Exactly solvable pieces for the mixed-spin (2, 3/2) Heisenberg model on the two-sublattice square-hexagon-dodecagon lattice, J = (1, 1/3, 2/3)

Spins 2 (A sites) and 3/2 (B sites) sit on the infinite square-hexagon-dodecagon lattice (4.6.12). Its 2D cell has twelve sites (A1 to A6, B1 to B6), and B5(0,1) is B5 shifted by (0,1) cells. Each cell's 18 bonds form three symmetry classes:
class 1, J₁ = 1: A1–B2, A2–B1, A3–B3, A4–B4, A5–B6, A6–B5 (making dimers)
class 2, J₂ = 1/3: A1–B1, A2–B2, A3–B5, A4–B6, A5–B4, A6–B3 (making dimers)
class 3, J₃ = 2/3: A1–B3, A2–B5(0,1), A3–B4, A4–B2, A5–B1(1,−1), A6–B6(−1,0) (making dimers)
H = Σ J Sᵢ·Sⱼ counts each bond once, with ħ = 1. Bound the ground-state energy per site, e.

Decimal bounds are rounded outwards (lower ones down, upper ones up). Gaps and percentages come from the printed numbers.

Let cₖ be the mean of ⟨S·S⟩ over class k. The classes have 1/2, 1/2 and 1/2 bonds per site, so e = (1/2)c₁ + (1/6)c₂ + (1/3)c₃. An operator inequality on a small piece, averaged over its symmetry copies, constrains c₁, c₂ and c₃ in any state. Minimizing e under such constraints gives a lower bound. A piece's sites are numbered as listed, and a sum of spins shares its letter with its quantum number.

Single bonds allow −9/2 ≤ c₁, c₂, c₃ ≤ 3 for spins 3/2 and 2, so e ≥ −9/2, with the optimum c = (−9/2, −9/2, −9/2).

Stars.
(a) On the two-arm star {B1, A1, A2}, K = S₂+S₃ and T = S₁+K give S₁·K = (1/2)T(T+1) − (1/2)K(K+1) − 15/8, with minimum −15/2 at (K, T) = (4, 5/2) (next −6 at (3, 3/2), then −9/2 at (2, 1/2)). Its bonds 1–3 (class 1) and 1–2 (class 2) give c₁ + c₂ ≥ −15/2, which the last optimum's −9 violates.
(b) The two-arm star {B1, A2, A5(−1,1)} has the levels of (a). Its bonds 1–2 (class 1) and 1–3 (class 3) give c₁ + c₃ ≥ −15/2, which the last optimum's −9 violates.
By (a) and (b), e = (1/6)(c₁ + c₂) + (1/3)(c₁ + c₃) ≥ −5/4 − 5/2 = −15/4, now at c = (−9/2, −3, −3).

Complete multipartite pieces.
(c) On the square {B1, B2, A1, A2} (opposite corners first), K = S₁+S₂, L = S₃+S₄ and T = K+L give K·L = (1/2)T(T+1) − (1/2)L(L+1) − (1/2)K(K+1), with minimum −15 at (K, L, T) = (3, 4, 1) (next −13 at (3, 4, 2)). Its bonds 1–4, 2–3 (class 1) and 1–3, 2–4 (class 2) give 2c₁ + 2c₂ ≥ −15, which the last optimum's −15 just meets.
They gain nothing, as c = (−9/2, −3, −3) still satisfies the one inequality kept for these pieces.

Trial states give upper bounds.
Put B1, B2, B3, B4, B5 and B6 down and A1, A2, A3, A4, A5 and A6 up in every cell. Then 6 of 6, 6 of 6 and 6 of 6 bonds are antiparallel, so c = (−3, −3, −3) and e ≤ −3.
On each antiparallel bond of class 1 or 3, with i up and j down, now apply exp(−2iθ SˣᵢSʸⱼ), and write s = sin θ, u = cos θ. These gates commute, and a partner of spin S shortens a site's mean spin by u^(2S). Summing 2S over a site's partners gives m = 6 (A1, A2, A3, A4, A5, A6) and 8 (B1, B2, B3, B4, B5, B6). With g = uᵐ⁻¹, a gated bond's ⟨S·S⟩ is multiplied by gᵢgⱼ + s(gᵢ + gⱼ), and any other's by u^(2S) for each partner that its ends don't share:
  c₁ = −3u¹² − 3su⁵ − 3su⁷
  c₂ = −3u¹⁴
  c₃ = −3u¹² − 3su⁵ − 3su⁷
At s = 0.13, c ≈ (−3.4495, −2.6626, −3.4495) and e ≤ −3.3183.

Each row keeps the pieces above it, except in the last column. Gaps run from the exact fractions above to the −3.3183 of the gated state, relative to its magnitude.
pieces added | inequalities kept for these pieces (the strongest for each left side) | e ≥ | gap | e ≥ from these and single bonds
single bonds | 6 | −4.5000 | 36% | −4.5000
stars | 4 | −3.7500 | 13% | −3.7500
complete multipartite pieces | 1 | −3.7500 | 13% | −4.2500
The last column also rests on:
  for complete multipartite pieces, e = (1/3)c₁ + (1/3)c₃ + (1/12)(2c₁ + 2c₂) ≥ −3/2 − 3/2 − 5/4 = −17/4
Of the inequalities kept in all rows together, two aren't printed above, as no bound in the table needs them.

So −3.7500 ≤ e ≤ −3.3183. The gated state leaves slack 1.3879 in (a) and 0.6010 in (b). Multiplied by 1/6 and 1/3, that is 54% and 46% of the gap of 0.4317. With e ≤ −3.3183, the inequalities above force c₁ ≤ −2.136; c₂ ≤ −0.409; c₃ ≤ −1.704.

Varying J₃ alone also uses:
  c₁ + c₂ + c₃ ≥ −21/2, from equal weights on the three-arm star {B1, A1, A2, A5(−1,1)}
The bound is then a broken line:
J₃ | optimal c | e ≥
0 to 1 | (−9/2, −3, −3) | −11/4 − (3/2)J₃
1 to 2 | (−3, −3, −9/2) | −2 − (9/4)J₃